Twelve strictly correlated electrons in a three-dimensional harmonic dot

In continuous three-dimensional space, twelve electrons have the angle-averaged density ρ of oscillator orbitals of unit length, with four internal states. By radial nodes and angular momentum, the occupations are 4 in (0, 0) and 8 in (0, 1). Pairs at distance d repel with w = 1/d. V is the least mean repulsion of any plan, a joint distribution of the 12 positions with density ρ.

Bounds on V are rounded outwards (lower ones down, upper ones up), and percentages come from the printed numbers unless stated otherwise.

A first bound uses only ∫r²ρ = 4·1.5 + 8·2.5 = 26. As Σ_{i<j} d² = 12Σ|r_i|² − |Σr_i|², the mean d² of the 66 pairs is at most (2/11)·26 ≈ 4.73, and since w is falling and convex in d², V is at least 66 times w at that d²: V ≥ 30.3.

Upper bounds. The mean number N(r) within r is 1, 2, … at r = 0.686, 0.871, 1.01, 1.13, 1.24, 1.35, 1.46, 1.58, 1.72, 1.88, 2.12. Cut ρ into 2400 thin shells of equal weight, deal them into 200 equally likely configurations, optimize each one's angles and rotate it at random. Placing electrons at N(r) = t, 1 + t, 2 + t, … for 0 < t < 1 gives V ≤ 35.504, the zigzag t, 2 − t, 2 + t, 4 − t, 4 + t, … gives 35.453, and annealing the deal gives 35.439 (11 s).

Lower bounds. Suppose w ≥ g = u(r) + u(r′) + Σ_{l≤L} K_l(r, r′) P_l(cos θ) at all radii and mutual angles θ, where each kernel K_l is positive semidefinite. Summed over all pairs and self-pairs, its term is a sum of squared multipole moments, which average at least those of ρ (zero for l > 0). So V ≥ 11∫ρu + ½∬ρρK₀ − ½Σ∫ρK_l(r, r). A semidefinite program finds g in 20 radial splines, and interval arithmetic checks it everywhere, lowering it slightly where needed. Gaps to the best plan are relative to its repulsion:
L | unknowns | V ≥ | gap | time | g at r = r′ = 1.4
0 | 210 | 25.649 | 28% | 5 s | 0.357
1 | 420 | 33.412 | 5.7% | 12 s | 0.503 + 0.218 cos θ
2 | 630 | 34.886 | 1.6% | 15 s | 0.549 + 0.285 cos θ + 0.094 P₂
3 | 840 | 35.374 | 0.18% | 20 s | 0.578 + 0.339 cos θ + 0.157 P₂ + 0.051 P₃
4 | 1050 | 35.401 | 0.11% | 17 s | 0.588 + 0.359 cos θ + 0.182 P₂ + 0.070 P₃ + 0.015 P₄
6 | 1470 | no gain | 0.11% | 24 s | 0.588 + 0.359 cos θ + 0.183 P₂ + 0.070 P₃ + 0.015 P₄
Terms of g under 0.0005 in size are left out.

So 35.401 ≤ V ≤ 35.439. What follows is uncertified. In the best plan, multipole fluctuations account for 7% of the unrounded gap (l = 1), 4% (l = 2), 8% (l = 3) and 7% (l = 4). The rest is any other l, w − g on the plan's pairs, and discretization.

The bound's derivative approximates the Kantorovich potential v = δV/δρ; a trap −v would balance the repulsion. The last three columns are averages over the best plan, for an electron at r and for the count within r:
r | N(r) | ρ | v − v(2.6) | r² × outward force | distance to nearest neighbour | count's variance
0.4 | 0.20 | 0.74 | 4.40 | 0.19 | 1.2 | 0.16
0.58 | 0.61 | 0.74 | 4.15 | 0.57 | 1.2 | 0.24
0.84 | 1.80 | 0.69 | 3.64 | 1.56 | 1.2 | 0.16
1 | 2.92 | 0.62 | 3.27 | 2.42 | 1.2 | 1.03
1.2 | 4.61 | 0.50 | 2.77 | 3.62 | 1.2 | 0.32
1.3 | 5.52 | 0.43 | 2.52 | 4.19 | 1.3 | 0.71
1.4 | 6.43 | 0.37 | 2.28 | 4.75 | 1.3 | 0.46
1.6 | 8.14 | 0.25 | 1.80 | 5.86 | 1.3 | 0.38
1.7 | 8.88 | 0.19 | 1.58 | 6.40 | 1.4 | 1.26
1.9 | 10.10 | 0.11 | 1.16 | 7.24 | 1.5 | 0.60
2.3 | 11.46 | 0.029 | 0.441 | 8.43 | 1.7 | 0.25
2.6 | 11.83 | 0.0083 | 0 | 9.09 | 2.0 | 0.14

How closely the rounded series for g follow w at r = r′ = 1.4 (rounded and not yet lowered, they can slightly exceed it):
θ | w | L = 1 | L = 2 | L = 4 | L = 6
15° | 2.736 | 0.714 | 0.909 | 1.165 | 1.166
30° | 1.380 | 0.692 | 0.855 | 1.036 | 1.036
45° | 0.933 | 0.657 | 0.774 | 0.869 | 0.869
60° | 0.714 | 0.612 | 0.680 | 0.710 | 0.710
75° | 0.587 | 0.559 | 0.585 | 0.586 | 0.586
90° | 0.505 | 0.503 | 0.502 | 0.503 | 0.502
105° | 0.450 | 0.447 | 0.438 | 0.449 | 0.448
120° | 0.412 | 0.394 | 0.395 | 0.412 | 0.412
150° | 0.370 | 0.314 | 0.361 | 0.368 | 0.369
180° | 0.357 | 0.285 | 0.358 | 0.356 | 0.357

Each program's dual is a relaxed pair distribution. In any plan 12 + 2⟨Σ_{i<j} P_l(cos θ)⟩ is a mean square, but these distributions need to keep it nonnegative only for l ≤ L:
l | L = 1 | L = 2 | L = 4 | L = 6 | plan
1 | 0.3 | 0.1 | 0.01 | 0.01 | 0.04
2 | −50 | 1.3 | 1.4 | 1.4 | 1.6
3 | 29 | −39 | 1.3 | 1.4 | 0.8
4 | 53 | 62 | 1.1 | 1.1 | 2.1
5 | −7 | 1.6 | 25 | 26 | 25
6 | −16 | 35 | 25 | 26 | 16

Some of the plan's configurations, as radii and angles from the outermost, with their repulsion before rounding:
2.7 at 0°, 1.7 at 79°, 1.7 at 175°, 1.6 at 110°, 1.5 at 94°, 1.5 at 94°, 1.2 at 120°, 1.2 at 120°, 1.1 at 47°, 1.0 at 48°, 1.0 at 47°, 0.32 at 143°: repulsion 35.6
2.5 at 0°, 1.8 at 81°, 1.7 at 167°, 1.7 at 110°, 1.6 at 121°, 1.5 at 70°, 1.3 at 57°, 1.2 at 59°, 1.1 at 106°, 1.0 at 119°, 0.77 at 31°, 0.46 at 138°: repulsion 35.5
2.3 at 0°, 2.0 at 87°, 1.8 at 99°, 1.8 at 166°, 1.5 at 119°, 1.4 at 72°, 1.3 at 60°, 1.2 at 105°, 1.0 at 54°, 0.96 at 128°, 0.77 at 40°, 0.54 at 133°: repulsion 35.4
2.1 at 0°, 2.0 at 85°, 1.9 at 97°, 1.9 at 167°, 1.4 at 119°, 1.4 at 72°, 1.3 at 62°, 1.3 at 106°, 0.96 at 55°, 0.95 at 129°, 0.73 at 43°, 0.61 at 132°: repulsion 35.5
2.2 at 0°, 2.1 at 91°, 1.8 at 174°, 1.8 at 95°, 1.4 at 66°, 1.4 at 113°, 1.3 at 66°, 1.3 at 111°, 0.86 at 45°, 0.85 at 128°, 0.84 at 50°, 0.66 at 128°: repulsion 35.4